³⁵S in the d5/2–s1/2–d3/2 shell model with a Gaussian force, spin 11/2

³⁵S is modelled as eight protons and eleven neutrons outside an inert ¹⁶O core, in the finite basis of the orbits 0d5/2, 1s1/2 and 0d3/2 at ε = 0, 0.9 and 5.1 MeV. They interact only through the force v exp(−r₁₂²/(0.8 b)²), for oscillator orbitals of length b, with v = −40, −40, 8 and 8 MeV in triplet-even, singlet-even, triplet-odd and singlet-odd states. Bound E, the lowest of the 72 levels with spin I = 11/2.

Bounds are rounded outwards (lower ones down, upper ones up). Gaps come from the printed numbers.

Diagonal elements of the interaction V, in MeV:
d5/2–d5/2, J = 0…5: −2.22, −1.17, −0.57, −0.91, −0.28, −1.87
d5/2–s1/2, J = 2, 3: −0.59, −1.74 (T = 0) and −0.97, 0.17 (T = 1)
d5/2–d3/2, J = 1…4: −2.88, −1.48, −0.77, −1.87 (T = 0) and 0.29, −0.18, 0.12, −1.47 (T = 1)
s1/2–s1/2, J = 0, 1: −2.06, −2.06
s1/2–d3/2, J = 1, 2: −1.74, −0.97 (T = 0) and 0.17, −0.59 (T = 1)
d3/2–d3/2, J = 0…3: −1.38, −1.04, −0.32, −1.54
Between J = 0 pairs in d5/2, s1/2, d3/2, V ≈ [−2.22, −0.76, −2.05; −0.76, −2.06, −0.62; −2.05, −0.62, −1.38].

Average over all determinants of protons (d5/2)⁶ (s1/2)², neutrons (d5/2)⁶ (s1/2)² (d3/2)³. Pair counts times means of the unrounded V, isospin 0 then 1, are 21·(−1.4482) + 45·(−0.5039) for d5/2–d5/2, 12·(−1.2587) + 36·(−0.3047) for d5/2–s1/2, 9·(−1.5933) + 27·(−0.5161) for d5/2–d3/2, 3·(−2.0580) + 3·(−2.0580) for s1/2–s1/2, 3·(−1.2587) + 9·(−0.3047) for s1/2–d3/2 and 3·(−0.4958) for d3/2–d3/2. With Σε = 18.9, this centroid, taken without regard to spin, is −108.89.

H is the sum over 171 pairs of V + (ε₁ + ε₂)/18, whose lowest eigenvalues, with their (J, T), are at least −4.125 (0, 1), −4.116 (1, 0), −2.504 (3, 0) and −2.399 (2, 1). So E ≥ 171·(−4.125) ≥ −705.38. By Sasaki's bound one pair state holds at most (19 − 1)/2 = 9 pairs, so filling the multiplets gives E ≥ 27·(−4.125) + 27·(−4.116) + 63·(−2.504) + 54·(−2.399) ≥ −509.81.

Minimizing ⟨H⟩ over two-body density matrices that obey necessary conditions gives a lower bound. Coupled to good angular momentum, the matrix has 63 entries, with ⟨I²⟩ = 143/4 (which fixes the spin only on average) and ⟨T²⟩ ≥ 15/4. D, Q and G require ⟨O†O⟩ ≥ 0 for O = aa, a†a† and a†a, and T1 and T2 require ⟨O†O + OO†⟩ ≥ 0 for a†a†a† and a†a†a, in blocks labelled by the rank and isospin of O. Where a row's optimum clearly violates a block not yet imposed, one is named. The last row gives up isospin averaging, to fix exactly Z = 8 valence protons.
conditions | blocks, largest size | E ≥ | gap | violated eigenvalue | time
D | 10, 5 | −518.83 | 9562% | G(1, 0): −25 | 40 ms
DQ | 20, 5 | −117.91 | 282% | G(1, 0): −0.37 | 60 ms
DG | 22, 8 | −114.40 | 200% | Q(1, 0): −0.18 | 80 ms
DQG | 32, 8 | −108.96 | 75% | T2(3/2, 1/2): −0.12 | 90 ms
+T1 | 45, 22 | −108.96 | 75% | T2(3/2, 1/2): −0.12 | 0.2 s
+T2 | 60, 66 | −107.66 | 44% | – | 1 s
+sharp Z | 64, 130 | −106.12 | 8.8% | – | 22 s
From above, diagonalization (123 states, 0.1 s) gives −105.74. So −106.12 ≤ E ≤ −105.74 MeV, with the lower bound from the +sharp Z row, whose own certificate isn't printed. Gaps to that upper bound are shares of 4.32 MeV, the depth of V's lowest eigenvalue.

In the trial state, the DQG certificate's squares make up its gap of 3.22 MeV (G 55%, Q 45%). Of its 12 G blocks, these matter most. Listed, from unrounded values, are the lowest eigenvalue at the DQ optimum, the MeV lost if the block is dropped, its squares' value in the trial state, and the main transitions in its leading square.
block | eigenvalue | loss | value | transitions
(1, 0) | −0.37 | 4.3 | 0.81 | 66% d3/2→d5/2, 12% d5/2→d5/2, 11% s1/2→s1/2
(2, 0) | −0.19 | 0.30 | 0.35 | 48% d3/2→s1/2, 45% d3/2→d5/2, 4% d5/2→d3/2
(1, 1) | −0.19 | 0.13 | 0.63 | 56% d3/2→d5/2, 25% d5/2→d5/2, 15% s1/2→s1/2

The orbits' occupations (uncertified), and the number of pairs in the fullest J = 0 isotriplet:
optimum | d5/2 | s1/2 | d3/2 | pairs
DQ | 10.55 | 3.72 | 4.73 | 4.92
DQG | 10.78 | 3.92 | 4.31 | 3.08
+T1 | 10.77 | 3.92 | 4.31 | 3.09
+T2 | 10.76 | 3.92 | 4.33 | 2.92
diagonalization | 10.91 | 3.97 | 4.12 | 2.97

The lowest level of each of these spins, with the same H, has these two lower bounds and upper bound:
I | DQG | +T2, proton number fixed exactly | E ≤
1/2 | −113.18 | −109.99 | −106.50
3/2 | −112.88 | −110.38 | −110.23
5/2 | −112.36 | −109.89 | −106.79
7/2 | −111.57 | −108.99 | −106.25
9/2 | −110.46 | −107.76 | −105.90
11/2 | −108.96 | −106.12 | −105.74
13/2 | −106.99 | −103.99 | −101.50
Above the I = 3/2 level, I = 5/2 lies at 0.34 to 3.59, I = 1/2 lies at 0.24 to 3.88 and I = 7/2 lies at 1.24 to 4.13 MeV, and I = 9/2, 11/2 and 13/2 lie above it too.